Certifying the spin gap of an acyclic C₁₂H₁₄ hydrocarbon in the Hubbard model

The molecule is C₁₂H₁₄, with the SMILES C=CC=C(C=C)C(C=C)=CC=C. Its 12 carbons, numbered in that order, have one π orbital each, and the 11 bonds are 1–2–3–4–5–6, 7–8–9, 10–11–12, 4–7 and 7–10. The Hamiltonian is H = −t Σ hᵢⱼ + U Σ nᵢ↑nᵢ↓, where hᵢⱼ = Σσ (c†ᵢσ cⱼσ + h.c.) hops along a bond. Here t = 1 and U = 2, so energies are in units of t.

For 12 π electrons in this finite lattice model, E(S) is the lowest energy with total spin S. Which spin lies lowest, and by how much?

Bounds are rounded outwards (lower ones down, upper ones up). Gaps and percentages come from the rounded numbers.

The Hückel levels are ±2.194, ±1.618, ±1.295, ±1.194, ±0.618 and ±0.295, so 12 free electrons close a shell below a gap of 0.590. Atom by atom, the frontier orbitals are (0.43, 0.13, −0.40, −0.24, 0.08, 0.27, 0.24, −0.08, −0.27, 0.40, −0.13, −0.43) at −0.295 and (0.43, −0.13, −0.40, 0.24, 0.08, −0.27, 0.24, 0.08, −0.27, −0.40, −0.13, 0.43) at 0.295. Atoms 1, 3, 5, 7, 9 and 11 form one sublattice, against six in the other, so Lieb's theorem gives S = 0, but not the size of the gap. The table has the first four of the seven possible spins.

S | multiplets | free electrons | E(S) ≤ (Lanczos vector)
0 | 226,512 | −14.43 | −9.495
1 | 382,239 | −13.84 | −9.100
2 | 196,625 | −12.60 | −8.296
3 | 44,044 | −10.21 | −6.710

The trial states suggest Δ = E(1) − E(0) ≈ 0.395, but a positive lower bound on Δ needs a lower bound on E(1) above −9.495. We minimize ⟨H⟩ over moments for which ⟨A†B⟩ is a positive semidefinite matrix, and verify the dual solution in interval arithmetic. The sector enters as ⟨A†Z⟩ = 0 for Z = Σnᵢ − 12 and the total Sᶻ − S and S⁺, which annihilate a multiplet's top state. Moments are averaged over particle–hole conjugation and the symmetry (1↔12, 2↔11, 3↔10, 4↔7, 5↔8, 6↔9). Rung 0 draws A and B from 1, cᵢσ, nᵢ, nᵢ↑nᵢ↓, cᵢ↑cᵢ↓ and the spins Sᵢ, and each later rung adds a family, all together with adjoints, spin-rotated images and i ↔ j.

rung | added | moments | seconds | E(0) ≥ | E(1) ≥ | Δ ≥ | Δ ≤
0 | – | 171 and 294 | 0.2 | −14.427 | −13.837 | −4.342 | 5.327
1 | nᵢ↓cᵢ↑ on the 12 atoms | 222 and 396 | 0.3 | −10.002 | −9.643 | −0.148 | 0.902
2 | Sᶻᵢcⱼ↑ + S⁻ᵢcⱼ↓ on the 11 bonds | 386 and 737 | 0.9 | −9.711 | −9.341 | 0.154 | 0.611
3 | Sᶻᵢcₖ↑ + S⁻ᵢcₖ↓ on the 12 pairs i, k two bonds apart | 682 and 1347 | 3.7 | −9.603 | −9.276 | 0.219 | 0.503
4 | nᵢcⱼ↑ on the 11 bonds | 1012 and 2042 | 11 | −9.594 | −9.247 | 0.248 | 0.494
5 | c†ⱼ↓cᵢ↑cᵢ↓ on the 11 bonds | 1428 and 2909 | 28 | −9.553 | −9.194 | 0.301 | 0.453
6 | c†ᵢσ cⱼσ′ and cᵢσ cⱼσ′ on the 11 bonds | 1615 and 3318 | 33 | −9.552 | −9.187 | 0.308 | 0.452

Rung 2 is the first to prove Δ > 0, and the last bracket is 36% as wide as the expected gap. For the other spins, rung 1 without the condition on S⁺ gives E(S) ≥ −8.716 for all S ≥ 2. So the ground state is a singlet, and these bounds put every other spin at least 0.308 higher. The differences of each rung's two lower bounds, 0.359, 0.370, 0.327, 0.347, 0.359 and 0.365 from rung 1 on, are only estimates. At rung 4, a rotation-invariant mixture with only ⟨S²⟩ ≥ 2 has 1012 moments and gives E(1) ≥ −9.594, a loss of 0.347. Keeping Sᶻ = 1 but dropping the condition on S⁺ gives −9.248, a loss of 0.001.

Some uncertified moments at rung 6, beside the symmetry-averaged trial states', are:

moment | S = 0, optimum | S = 0, trial | S = 1, optimum | S = 1, trial
⟨Sᶻ₁⟩ | 0.000 | 0.000 | 0.223 | 0.243
⟨Sᶻ₂⟩ | 0.000 | 0.000 | −0.027 | −0.042
⟨Sᶻ₃⟩ | 0.000 | 0.000 | 0.167 | 0.190
⟨Sᶻ₄⟩ | 0.000 | 0.000 | 0.047 | 0.047
⟨Sᶻ₅⟩ | 0.000 | 0.000 | −0.002 | −0.011
⟨Sᶻ₆⟩ | 0.000 | 0.000 | 0.091 | 0.074
⟨h₁₂⟩ | 1.529 | 1.567 | 1.317 | 1.327
⟨h₂₃⟩ | 0.978 | 0.944 | 1.171 | 1.185
⟨h₃₄⟩ | 1.291 | 1.330 | 0.950 | 0.905
⟨h₄₅⟩ | 0.831 | 0.816 | 0.929 | 0.892
⟨h₄₇⟩ | 0.852 | 0.815 | 1.051 | 1.111
⟨h₅₆⟩ | 1.613 | 1.628 | 1.501 | 1.558
electrons per orbital at −0.618 | 1.863 | 1.869 | 1.763 | 1.824
electrons per orbital at −0.295 | 1.732 | 1.798 | 1.120 | 1.051
electrons per orbital at 0.295 | 0.268 | 0.202 | 0.880 | 0.949
electrons per orbital at 0.618 | 0.137 | 0.131 | 0.237 | 0.176

For other values of U the first rungs give these lower bounds on Δ.

U | E(0) ≤ | E(1) ≤ | difference | rung 1 | rung 2 | rung 3 | rung 4
1 | −11.695 | −11.218 | 0.477 | 0.254 | 0.373 | 0.408 | 0.426
4 | −6.490 | −6.212 | 0.278 | −0.632 | −0.125 | 0.003 | 0.028
8 | −3.713 | −3.552 | 0.161 | −0.725 | −0.230 | −0.048 | −0.034
16 | −1.935 | −1.851 | 0.084 | −0.485 | −0.160 | −0.015 | −0.011